7 repelling beads joined by 9 springs

Classical beads a to g move in three dimensions. Each of the springs ab, af, bc, bf, cd, ce, de, ef, eg has the energy r²/2, and each of the 21 pairs of beads adds 1/r, r being their distance. Springs can cross. Enclose the lowest energy E₀.

Bounds are rounded outwards (lower ones down, upper ones up), the best c down, and energies in other dimensions up. Gaps come from the printed bounds.

For any w > 0, 1/r ≥ m(w) − wr²/2 with m = (3/2)w^(1/3), and equality at w = 1/r³. Giving each pair a weight w leaves Σ m(w) plus a quadratic form in the positions, with the matrix Ω = L − L(w), where L is the springs' graph Laplacian and L(w) that of the weights. So Ω ⪰ 0 proves E₀ ≥ Σ m(w).

Equal weights. The degrees are 2, 3, 3, 2, 4, 3, 1, and det(λ − L) = λ(λ − 3)(λ⁵ − 15λ⁴ + 82λ³ − 198λ² + 202λ − 70). Its lowest nonzero root, 0.7396, must cover the eigenvalue 7w of L(w), so w = 0.1056 (rounded down) and E₀ ≥ 14.88.

Paths. There are 9, 9, 3 pairs at graph distances D = 1, 2, 3. Try w = c/D³. By Cauchy–Schwarz a pair's r² is at most D times the sum of r² along a shortest path, so it loads each spring there by c/D², shared equally among such paths. The loads, divided by c, are
ef: 1 + 4/4 + 2/9 = 2.2222
eg: 1 + 3/4 + 2/9 = 1.9722
bc: 1 + 3/4 + 1/9 = 1.8611
ce de: 1 + 2/4 + (1/2)/9 = 1.5556
af: 1 + 1/4 + (3/2)/9 = 1.4167
ab bf cd: 1 + 1/4 + (1/2)/9 = 1.3056
Loads up to 1 keep Ω ⪰ 0, so c ≈ 0.4500. The unrounded c gives m ≈ 1.1495, 0.5747, 0.3832 and E₀ ≥ 16.66. Testing Ω directly allows c = 0.585, for 18.19.

Free weights. E is convex in the Gram matrix of the beads, so its minimum in 6 dimensions is easy to find, and its unrounded distances give the best w, here rounded down.
pairs | D | r | w | m
ab | 1 | 1.086 | 0.779 | 1.38018
af | 1 | 1.125 | 0.702 | 1.33312
bc | 1 | 1.281 | 0.475 | 1.17037
bf | 1 | 1.051 | 0.862 | 1.42756
cd | 1 | 1.060 | 0.839 | 1.41475
ce | 1 | 1.165 | 0.631 | 1.28657
de | 1 | 1.177 | 0.612 | 1.27353
ef | 1 | 1.426 | 0.344 | 1.05102
eg | 1 | 1.293 | 0.462 | 1.15959
ac | 2 | 2.282 | 0.0841 | 0.65719
ae | 2 | 2.505 | 0.0636 | 0.59875
bd | 2 | 2.320 | 0.08 | 0.64633
be | 2 | 1.890 | 0.148 | 0.79344
cf | 2 | 1.592 | 0.247 | 0.94115
cg | 2 | 2.431 | 0.0696 | 0.61701
df | 2 | 2.351 | 0.0769 | 0.63787
dg | 2 | 2.014 | 0.122 | 0.74395
fg | 2 | 2.378 | 0.0743 | 0.63060
ad | 3 | 3.247 | 0.0292 | 0.46190
ag | 3 | 3.499 | 0.0233 | 0.42843
bg | 3 | 3.112 | 0.0331 | 0.48162
Ω has the diagonal 0.319, 0.623, 0.654, 0.241, 1.739, 0.694, 0.216, and exact elimination finds only the positive pivots 0.319, 0.470, 0.168, 0.188, 0.02, 0.002. So E₀ ≥ 19.1349. Weights of 14 digits (<0.01 s) give 19.143233, and with the best of 150 descents in 3D,
19.143233 ≤ E₀ ≤ 19.143234.

Relative to the upper bound, the gap is 22% with equal weights, 13% with paths, 5.0% with the best c and under 0.0001% with free weights. The relaxed optimum spans 2 dimensions (numerically), with Σx² = 9.47, 3.30 along its principal axes. In a ground state the form ½ Σ Ω_ij x_i·x_j of the 14-digit weights can't exceed their gap, 1×10⁻⁶. Past its lowest 3, the eigenvalues of that Ω exceed 0.21, so the squared distances from a plane sum to at most 1×10⁻⁵. In 1D the best found is 22.501.